A sum of squares for two coupled anharmonic coordinates

(a) A particle in two dimensions has H = −∇² + V with V = x⁴/2 + 9y⁴ − xy/4 (ħ²/2m = 1). E₀ is its lowest energy. Enclose E₀ between a sum of squares and a Gaussian.
(b) As in (a), with V = x⁴ + 9y⁴ − xy/4.

Bounds are rounded outwards (lower ones down, upper ones up). Gaps and percentages come from the rounded numbers as printed.

(a) For any real vector field W, H = ΣAᵢ†Aᵢ + U with Aᵢ = ∂ᵢ + Wᵢ and U = V + div W − |W|². So E₀ ≥ min U.

W = (x, y) has div W = 2 and |W|² = x² + y², so
  U = x⁴/2 + 9y⁴ − x² − xy/4 − y² + 2
    = (1/2)(x² − y² − 1)² + (17/2)(y² − 2/17)² + (xy − 1/8)² + 1487/1088
and E₀ ≥ 1487/1088 > 1.36.

W = (2x/3, 2y) has div W = 8/3 and |W|² = 4x²/9 + 4y², so
  U = x⁴/2 + 9y⁴ − 4x²/9 − xy/4 − 4y² + 8/3
    = (1/2)(x² − y²/3 − 4/9)² + (161/18)(y² − 16/69)² + (1/3)(xy − 3/8)² + 3003/1472
and E₀ ≥ 3003/1472 > 2.04.

Upper bound. Let ψ² be Gaussian with covariance C = [[α, κ], [κ, β]] and mean 0, so that its kinetic energy is tr C⁻¹/4. Here ⟨V⟩ = 3α²/2 + 27β² − κ/4. With α = 1/2, β = 1/6 and κ = 0, E₀ ≤ (1/2 + 3/2) + (3/8 + 3/4) = 25/8 < 3.13.

So 2.04 ≤ E₀ ≤ 3.13, a gap of 36% of the zero-point energy (3.05). Numerically (uncertified) E₀ ≈ 3.047. On the same scale the lower bounds 1.36 and 2.04 miss it by 55% and 33%, and the upper by 2.7%.

(b) W = (x, y) has div W = 2 and |W|² = x² + y², so
  U = x⁴ + 9y⁴ − x² − xy/4 − y² + 2
    = (x² − y²/2 − 1/2)² + (35/4)(y² − 1/7)² + (xy − 1/8)² + y² + 697/448
and E₀ ≥ 697/448 > 1.55.

W = (x, 2y) has div W = 3 and |W|² = x² + 4y², so
  U = x⁴ + 9y⁴ − x² − xy/4 − 4y² + 3
    = (x² − y²/2 − 1/2)² + (35/4)(y² − 9/35)² + (xy − 1/8)² + 4829/2240
and E₀ ≥ 4829/2240 > 2.15.

Upper bound. Here ⟨V⟩ = 3α² + 27β² − κ/4. With α = 1/3, β = 1/6 and κ = 0, E₀ ≤ (3/4 + 3/2) + (1/3 + 3/4) = 10/3 < 3.34.

So 2.15 ≤ E₀ ≤ 3.34, a gap of 36% of the zero-point energy (3.27). Numerically (uncertified) E₀ ≈ 3.266. On the same scale the lower bounds 1.55 and 2.15 miss it by 52% and 34%, and the upper by 2.3%.